Casimir inequalities for a spin-(½, 3/2, ½, ½) Heisenberg branched chain with four sites and one pendant spin per cell

Each cell n ∈ ℤ has spins aₙ, bₙ, cₙ and dₙ of lengths ½, 3/2, ½ and ½ (ħ = 1), and

H = Σₙ [aₙ·bₙ + aₙ·aₙ₊₁ + bₙ·cₙ + cₙ·dₙ].

Bound the ground-state energy per cell, e, in exact rationals by adding angular momenta.

Bounds and percentage ranges are rounded outwards (lower ends down, upper ends up). The gap and percentages come from the printed bounds.

Averaged over n, let x = ⟨aₙ·bₙ⟩, y = ⟨aₙ·aₙ₊₁⟩, z = ⟨bₙ·cₙ⟩ and u = ⟨cₙ·dₙ⟩, so that e = x + y + z + u. A block here is two groups of spins, with one coupling inside each and one between them. The pairs in a group of total length A add up to [A(A + 1) − Σs(s + 1)]/2, and groups of lengths A ≥ B have a scalar product in [−B(A + 1), AB]. A block's lowest level is a linear inequality on the means, and a linear program combines these.

Single bonds give x ≥ −5/4, y ≥ −3/4, z ≥ −5/4 and u ≥ −3/4, so e ≥ −5/4 − 3/4 − 5/4 − 3/4 = −4.

Blocks of three spins:
- a₁·(b₁ + a₂) ≥ −½×(2 + 1), so x + y ≥ −3/2 (the last optimum had −2).
- c₁·(b₁ + d₁) ≥ −½×(2 + 1), so z + u ≥ −3/2 (was −2).
Then e = (x + y) + (z + u) ≥ −3/2 − 3/2 = −3. An optimal point is x = −5/4, y = −1/4, z = −5/4, u = −1/4. Such blocks of four, five or six gain nothing in x, y, z and u alone.

All two-group blocks of up to six among nine consecutive spins (ordered a₁, b₁, c₁, d₁, a₂, …), with 26 unknowns, stay at −3.

From above, take products of blocks in which two groups at full length are coupled to their least total spin. The projection theorem gives the moments, and a bond between blocks has their product. Periods of 1 and 2 cells were searched.
- Single spins, repeated every two cells: point a₁, c₁, b₂, d₂ up and b₁, d₁, a₂, c₂ down. Then x = −3/4, y = −1/4, z = −3/4 and u = −1/4, so e ≤ −2.
- Pairs, repeated every two cells: couple b₁ with c₁ to total spin 1, pointing down, so that ⟨b₁·c₁⟩ = −5/4, ⟨bᶻ₁⟩ = −5/4 and ⟨cᶻ₁⟩ = 1/4; likewise b₂ with c₂, pointing up; point a₁, d₂ up and d₁, a₂ down. Then x = −5/8, y = −1/4, z = −5/4 and u = −1/8, so e ≤ −9/4 = −2.25.
- Up to five spins, repeated every two cells: couple b₁ + d₁ (spin 2) with a₁ + c₁ (spin 1) to total spin 1, pointing up, so that, for example, ⟨a₁·b₁⟩ = −9/8, ⟨a₁·d₁⟩ = −3/8, ⟨bᶻ₁⟩ = 9/8, ⟨dᶻ₁⟩ = 3/8 and ⟨aᶻ₁⟩ = −1/4; likewise b₂ + d₂ with a₂ + c₂, pointing down. Then x = −9/8, y = −1/16, z = −9/8 and u = −3/8, so e ≤ −43/16 = −2.6875.

Numerically, locally translation-invariant density matrices on 9 spins certify e ≥ −2.895 (0.6 s for the best cluster tried), and a matrix-product state of bond dimension 32 certifies e ≤ −2.861 (1 s). The gap between the rational bounds −3 and −43/16 is 0.313, about 11% of |e| ≈ 2.861. By the numerical bounds, the rational lower bound's own error is 33 to 45% of that gap.

The matrix-product state has x = −1.167, y = −0.209, z = −1.100 and u = −0.385 (uncertified). Its excess over −3 is the sum of each inequality's slack times its multiplier:

inequality | slack | multiplier | product
x + y ≥ −3/2 | 0.124 | 1 | 0.124
z + u ≥ −3/2 | 0.015 | 1 | 0.015

These products, from the rounded means, add up to 0.139.

With coupling J on the u bonds, e = x + y + z + Ju. The inequalities above give:

J | optimal x, y, z, u | e ≥
0 to 1 | −5/4, −1/4, −5/4, −1/4 | −11/4 − (1/4)J
1 to 4 | −5/4, −1/4, −3/4, −3/4 | −9/4 − (3/4)J